Frenkel–Kontorova chain in the potential (1 − cos x) + 0.8(1 − cos 3x)

An infinite classical chain has atoms at real positions xᵢ, measured as phases of the substrate (radians in H), and H = Σ [W(xᵢ₊₁ − xᵢ) + V(xᵢ)], with W(d) = (d − a)²/2 and V(x) = (1 − cos x) + 0.8(1 − cos 3x). Bound the least energy per site, E₀, over all configurations and mean spacings, for a = 30°, 70°, 85°, 115°, 140° and 170°.

Bounds are rounded outwards (lower ones down, upper ones up). Gaps come from the printed bounds.

Give the link from x to y the energy W(y − x) + (V(x) + V(y))/2 + u(y) − u(x). For any bounded u the last two terms telescope, so the cheapest link bounds E₀ from below. The symmetry (x, y) → (−y, −x) allows an odd u, so take u = Σ bₘ sin mx, with m = 1 to n. A linear program chooses the bₘ, and interval arithmetic on a refined grid, with a bound on the curvature between its points, proves each minimum. By periodicity only |y − x − a| ≤ π matters.

For a = 30°, the trial state, from a search of periodic ones, has every x = 0°. It gives E₀ ≤ 0.13708, while states with mean steps of 51.4° and 60° lie 816% and 827% higher (such comparisons use unrounded energies, and omit rivals with periods over 7 sites, which can lie closer or slightly lower). With u = 0 a cheapest link runs from about −5° to 5°, and changes sin x by 0.17, which a chain cannot do on average. Percentages are relative to the upper bound.

n | bₘ | lower bound | gap
0 | – | 0.0919 | 33%
1 | 0.54 | 0.13703 | 0.036%

For a = 70°, the trial state has every x = 0°. It gives E₀ ≤ 0.74632, while states with mean steps of 60° and 72° lie 54% and 66% higher. With u = 0 a cheapest link runs from about −12° to 12°, and changes sin x by 0.42.

n | bₘ | lower bound | gap
0 | – | 0.496 | 34%
1 | 0.68 | 0.6978 | 6.5%
2 | 0.8, 0.2 | 0.74623 | 0.012%

For a = 85°, the trial state takes x = −10.7°, 10.7°, 116°, 244° and repeats 360° further on, a mean step of 90°. It gives E₀ ≤ 1.05358, while states with mean steps of 72° and 60° lie 0.15% and 0.80% higher. With u = 0 a cheapest link runs from about −15° to 15°, and changes sin x by 0.52. A step is skipped if the linear program's unrounded optimum gains under 0.1% on the step before.

n | bₘ | lower bound | gap
0 | – | 0.729 | 31%
1 | 0.44 | 0.918 | 13%
2 | 0.53, 0.16 | 1.0331 | 1.9%
3 | – | gains under 0.1% | –
5 | not listed | 1.04726 | 0.60%
8 | not listed | 1.05150 | 0.20%

For a = 115°, the trial state takes x = 0°, 114.9°, 245.1° and repeats 360° further on, a mean step of 120°. It gives E₀ ≤ 0.97800, while states with mean steps of 102.9° and 90° lie 9.7% and 17% higher. With u = 0 a cheapest link runs from about −113° to 0°, and changes sin x by 0.92.

n | bₘ | lower bound | gap
0 | – | 0.722 | 26%
1 | 0.282 | 0.97258 | 0.55%
2 | 0.2370, −0.0505 | 0.97572 | 0.23%
3 | 0.225, −0.052, −0.036 | 0.97797 | 0.0031%

For a = 140°, the trial state takes x = 0°, 114.9°, 245.1° and repeats 360° further on, a mean step of 120°. It gives E₀ ≤ 1.03511, while states with mean steps of 144° and 154.3° lie 14% and 20% higher. With u = 0 a cheapest link runs from about −118° to 4°, and changes sin x by 0.95.

n | bₘ | lower bound | gap
0 | – | 0.796 | 23%
1 | 0.233 | 1.0108 | 2.3%
2 | 0.1830, −0.0655 | 1.0156 | 1.9%
3 | 0.2165, −0.0615, 0.1093 | 1.03500 | 0.011%

For a = 170°, the trial state takes x = 125.6°, 348.9° and repeats 360° further on, a mean step of 180°. It gives E₀ ≤ 1.18396, while states with mean steps of 154.3° and 144° lie 5.2% and 7.9% higher. With u = 0 a cheapest link runs from about −124° to 9°, and changes sin x by 0.99.

n | bₘ | lower bound | gap
0 | – | 1.046 | 12%
1 | 0.131 | 1.1734 | 0.89%
2 | 0.086, −0.080 | 1.17962 | 0.37%
3 | 0.117, −0.085, −0.041 | 1.18344 | 0.044%

The lower bounds took 4 s.